Density-matrix bounds for singlet H₃SiAl as the Al–Si bond stretches, (4e, 5o)

The model geometry, chosen for the singlet, is C3v, with these bond lengths in Å: Al–Si 2.59; each Si–H 1.50. Angle: H1–Si–H2 106°. From there Al–Si is set to r = 2.59, 3.1, 3.8, 4.4, 5.2 and 6.5 Å, the pieces moving rigidly. At each point H is the Coulomb Hamiltonian of 4 electrons in the 5 natural orbitals of a ¹A′ CASSCF/cc-pVDZ solution, with 13 inner orbitals (10 a′, 3 a″) kept full. This finite model is defined by its integrals in double precision, and its lower bounds say nothing about the continuum.

Orbitals at 2.59 Å (Cs labels; main atomic weights):
1 (a′): σ(Al–Si); Si 3p 41%, Al 3p 24%, Al 3s 17%
2 (a′): on Al; Al 3s 74%, Al 3p 23%
3 (a′), 4 (a″): Al 3p
5 (a′): σ*(Al–Si); Al 3p 46%, Si 3p 18%, non-valence 11%

E(r) is H's lowest singlet eigenvalue, in millihartree (mEh) from −532.551 hartree. The correlation energy will mean its depth below the restricted Hartree–Fock solution of H that is reached from Φ, the closed-shell determinant of these orbitals with most weight in that state. How do the lower bounds hold up along this path, and do MP2 or coupled cluster fall below them?

Energy bounds are rounded outwards (lower ones down, upper ones up), and MP2, CCSD and CCSD(T) energies towards E. The bounds' gaps, and the percentages that follow, come from the printed numbers, and are rounded up where marked ≤.

⟨H⟩ is linear in the one- and two-electron density matrices (the moments), so its minimum under conditions that every state obeys is a lower bound, here certified in interval arithmetic. The minimizing moments are called the optimum. With annihilators a, occupations n = a†a and their total N, ⟨B†B⟩ ≥ 0 for any linear combination B of monomials aa (D), a†a† (Q) or a†a (G). For aaa (T1) or a†aa (T2), the three-electron terms cancel in ⟨B†B + BB†⟩ ≥ 0. The moments are spin-invariant, and obey the sum rules ⟨X(N − 4)⟩ = ⟨XS_z⟩ = 0 for X = 1 or a†a.

Full CI gives the trial state Ψ (¹A′), which is numerically exact, so the gaps below are the lower bounds' own slack.
r | natural occupations | weight of Φ | correlation energy | E ≤
2.59 Å | 1.98 1.87 0.06 0.06 0.02 | 0.93 | 39.5 | −39.584
3.1 Å | 1.96 1.88 0.06 0.06 0.05 | 0.92 | 43.8 | −28.526
3.8 Å | 1.91 1.83 0.15 0.05 0.05 | 0.88 | 53.9 | 1.795
4.4 Å | 1.91 1.66 0.33 0.05 0.05 | 0.79 | 69.0 | 20.709
5.2 Å | 1.91 1.36 0.63 0.05 0.05 | 0.65 | 96.1 | 31.842
6.5 Å | 1.91 1.09 0.91 0.05 0.04 | 0.52 | 131 | 35.099

Lower bounds, with each gap as a share of the correlation energy:
r | DQ | DQG | DQG+T1 | DQG+T1+T2
2.59 Å | −51.93 (31%) | −40.553 (2.5%) | −39.734 (0.38%) | −39.586 (≤ 0.0051%)
3.1 Å | −48.18 (45%) | −30.277 (4.0%) | −28.763 (0.54%) | −28.528 (≤ 0.0046%)
3.8 Å | −27.3 (54%) | −0.46 (4.2%) | 1.296 (0.93%) | 1.793 (≤ 0.0038%)
4.4 Å | −12.7 (48%) | 18.36 (3.4%) | 19.822 (1.3%) | 20.708 (≤ 0.0015%)
5.2 Å | −5.6 (39%) | 29.56 (2.4%) | 30.731 (1.2%) | 31.841 (≤ 0.0011%)
6.5 Å | 3.6 (24%) | 30.98 (3.1%) | 33.180 (1.5%) | 35.098 (≤ 0.00077%)
mean seconds | 0.01 | 0.03 | 0.04 | 0.2

Next is the DQG optimum, uncertified. An eigenvalue is the least value of a condition's mean square over B with coefficients of norm 1 (– if above −10⁻⁵).
r | DQG gap | largest difference from Ψ's occupations | T1 eigenvalue | T2 eigenvalue | gap closed by T1
2.59 Å | 0.969 | 0.0051 | −0.0028 | −0.0059 | 85%
3.1 Å | 1.751 | 0.0088 | −0.0055 | −0.0093 | 86%
3.8 Å | 2.255 | 0.013 | −0.0068 | −0.012 | 78%
4.4 Å | 2.349 | 0.016 | −0.0089 | −0.018 | 62%
5.2 Å | 2.282 | 0.017 | −0.010 | −0.027 | 51%
6.5 Å | 4.119 | 0.023 | −0.0098 | −0.026 | 53%

At 2.59 Å, Ψ has the leading weights |22000⟩ 0.927, |20200⟩ 0.031, |20020⟩ 0.031 (digits are occupations of that point's natural orbitals, in order). The DQG optimum violates T2, for example on orbitals 1 [σ(Al–Si)], 2 [on Al] and 5 [σ*(Al–Si)]. Take B₁ = a†₅↓a₂↑a₁↑ and B₂ = a†₂↓a₅↑a₁↑ (braces are anticommutators).
rounded mean of | Ψ | DQG
{B₁†, B₁} = n₁↑n₂↑(1−n₅↓) + (1−n₁↑)(1−n₂↑)n₅↓ = n₅↓ + n₁↑n₂↑ − n₁↑n₅↓ − n₂↑n₅↓ | 0.9275 | 0.9336
{B₂†, B₂} = n₁↑(1−n₂↓)n₅↑ + (1−n₁↑)n₂↓(1−n₅↑) | 0.0010 | −0.0005
{B₁†, B₂} = −[n₁↑ + (1−n₁↑)]a†₂↑a†₂↓a₅↓a₅↑ = −a†₂↑a†₂↓a₅↓a₅↑ | 0.0307 | 0.0437
The last column's −0.0005 for B₂ is already impossible, and the cross term makes it worse. For B = B₁ − 13B₂, ⟨B†B + BB†⟩ = 0.9336 − 169×0.0005 − 26×0.0437 = −0.2871, against 0.2983 in Ψ. Alone, this 2×2 block gives E ≥ −40.201, closing 36% of the gap.

That optimum also violates T1, for example on orbitals 2 [on Al], 3, 4 [Al 3p] and 5 [σ*(Al–Si)]. Take B₁ = a₅↓a₅↑a₃↑, B₂ = a₄↓a₄↑a₃↑ and B₃ = a₃↑a₂↓a₂↑.
rounded mean of | Ψ | DQG
{B₁†, B₁} = n₃↑n₅↑n₅↓ + (1−n₃↑)(1−n₅↑)(1−n₅↓) = 1 − n₃↑ − n₅↑ − n₅↓ + n₃↑n₅↑ + n₃↑n₅↓ + n₅↑n₅↓ | 0.9589 | 0.9609
{B₂†, B₂} = n₃↑n₄↑n₄↓ + (1−n₃↑)(1−n₄↑)(1−n₄↓) | 0.9362 | 0.9357
{B₃†, B₃} = n₂↑n₂↓n₃↑ + (1−n₂↑)(1−n₂↓)(1−n₃↑) | 0.0327 | 0.0316
{B₁†, B₂} = [n₃↑ + (1−n₃↑)]a†₅↑a†₅↓a₄↓a₄↑ = a†₅↑a†₅↓a₄↓a₄↑ | 0.0056 | 0.0084
{B₁†, B₃} = [n₃↑ + (1−n₃↑)]a†₅↑a†₅↓a₂↓a₂↑ = a†₅↑a†₅↓a₂↓a₂↑ | −0.0307 | −0.0437
{B₂†, B₃} = [n₃↑ + (1−n₃↑)]a†₄↑a†₄↓a₂↓a₂↑ = a†₄↑a†₄↓a₂↓a₂↑ | −0.1721 | −0.1733
For B = B₁ + 3B₂ + 15B₃, the last column gives ⟨B†B + BB†⟩ = 0.9609 + 9×0.9357 + 225×0.0316 + 6×0.0084 − 30×0.0437 − 90×0.1733 = −0.3654, against 0.3658 in Ψ. Alone, this 3×3 block gives E ≥ −40.393, closing 17% of the gap.

At 6.5 Å, where the DQG gap is largest in mEh, Ψ has the leading weights |22000⟩ 0.519, |20200⟩ 0.434, |02020⟩ 0.011. The DQG optimum violates T2, for example on orbitals 1 [Al 3s], 2 [σ(Al–Si)] and 3 [σ*(Al–Si)]. Take B₁ = a†₁↓a₃↑a₁↑ and B₂ = a†₁↓a₂↑a₁↑.
rounded mean of | Ψ | DQG
{B₁†, B₁} = n₁↑(1−n₁↓)n₃↑ + (1−n₁↑)n₁↓(1−n₃↑) = n₁↓ − n₁↑n₁↓ + n₁↑n₃↑ − n₁↓n₃↑ | 0.001 | 0.000
{B₂†, B₂} = n₁↑(1−n₁↓)n₂↑ + (1−n₁↑)n₁↓(1−n₂↑) | 0.001 | −0.001
{B₁†, B₂} = [n₁↑(1−n₁↓) − (1−n₁↑)n₁↓]a†₃↑a₂↑ = (n₁↑ − n₁↓)a†₃↑a₂↑ | 0.000 | 0.005
The last column's −0.001 for B₂ is already impossible, and the cross term makes it worse. For B = B₁ − B₂, ⟨B†B + BB†⟩ = 0.000 − 0.001 − 2×0.005 = −0.011, against 0.002 in Ψ. Alone, this 2×2 block gives E ≥ 31.42, closing 11% of the gap.

That optimum also violates T1, for example on orbitals 1 [Al 3s] and 4, 5 [Al 3p]. Take B₁ = a₄↓a₄↑a₁↑ and B₂ = a₅↓a₅↑a₁↑.
rounded mean of | Ψ | DQG
{B₁†, B₁} = n₁↑n₄↑n₄↓ + (1−n₁↑)(1−n₄↑)(1−n₄↓) = 1 − n₁↑ − n₄↑ − n₄↓ + n₁↑n₄↑ + n₁↑n₄↓ + n₄↑n₄↓ | 0.0229 | 0.0257
{B₂†, B₂} = n₁↑n₅↑n₅↓ + (1−n₁↑)(1−n₅↑)(1−n₅↓) | 0.0219 | 0.0191
{B₁†, B₂} = [n₁↑ + (1−n₁↑)]a†₄↑a†₄↓a₅↓a₅↑ = a†₄↑a†₄↓a₅↓a₅↑ | 0.0201 | 0.0252
In the last column the cross term's size exceeds the Cauchy–Schwarz limit √(0.0257×0.0191) = 0.0222. For B = B₁ − B₂, ⟨B†B + BB†⟩ = 0.0257 + 0.0191 − 2×0.0252 = −0.0056, against 0.0046 in Ψ. Alone, this 2×2 block gives E ≥ 31.06, closing 1.9% of the gap.

MP2, CCSD (iterated from the CISD amplitudes) and CCSD(T) are floating-point values for the same H, on the restricted Hartree–Fock solution that Φ relaxes to. A value below a lower bound is marked with the first rung that shows it. Unmarked values lie above E.
r | HOMO–LUMO gap (hartree) | MP2 | CCSD | CCSD(T)
2.59 Å | 0.40 | −21.4 | −39.495 | −39.536
3.1 Å | 0.38 | −8.5 | −28.363 | −28.434
3.8 Å | 0.32 | 27.6 | 2.05 | 1.947
4.4 Å | 0.24 | 55.2 | 21.02 | 20.894
5.2 Å | 0.17 | 79.9 | 32.18 | 32.027
6.5 Å | 0.11 | 86.6 | 35.140 | 34.945 < DQG+T1+T2
CCSD(T) is below this H's exact energy at 6.5 Å, by at least 35.098 − 34.945 = 0.153 mEh (0.12% of the correlation energy).

One point's lower bound and another's upper bound enclose E(6.5 Å) − E(2.59 Å), which the trial energies put at 74.683.
conditions | at least | at most | width over that
DQG | 30.98 − (−39.584) = 70.564 | 35.099 − (−40.553) = 75.652 | 6.8%
DQG+T1 | 33.180 − (−39.584) = 72.764 | 35.099 − (−39.734) = 74.833 | 2.8%
DQG+T1+T2 | 35.098 − (−39.584) = 74.682 | 35.099 − (−39.586) = 74.685 | 0.0040%
DQG proves that 2.59 Å is the lowest of these points in this orbital space, whereas DQ cannot rule out 3.1 Å.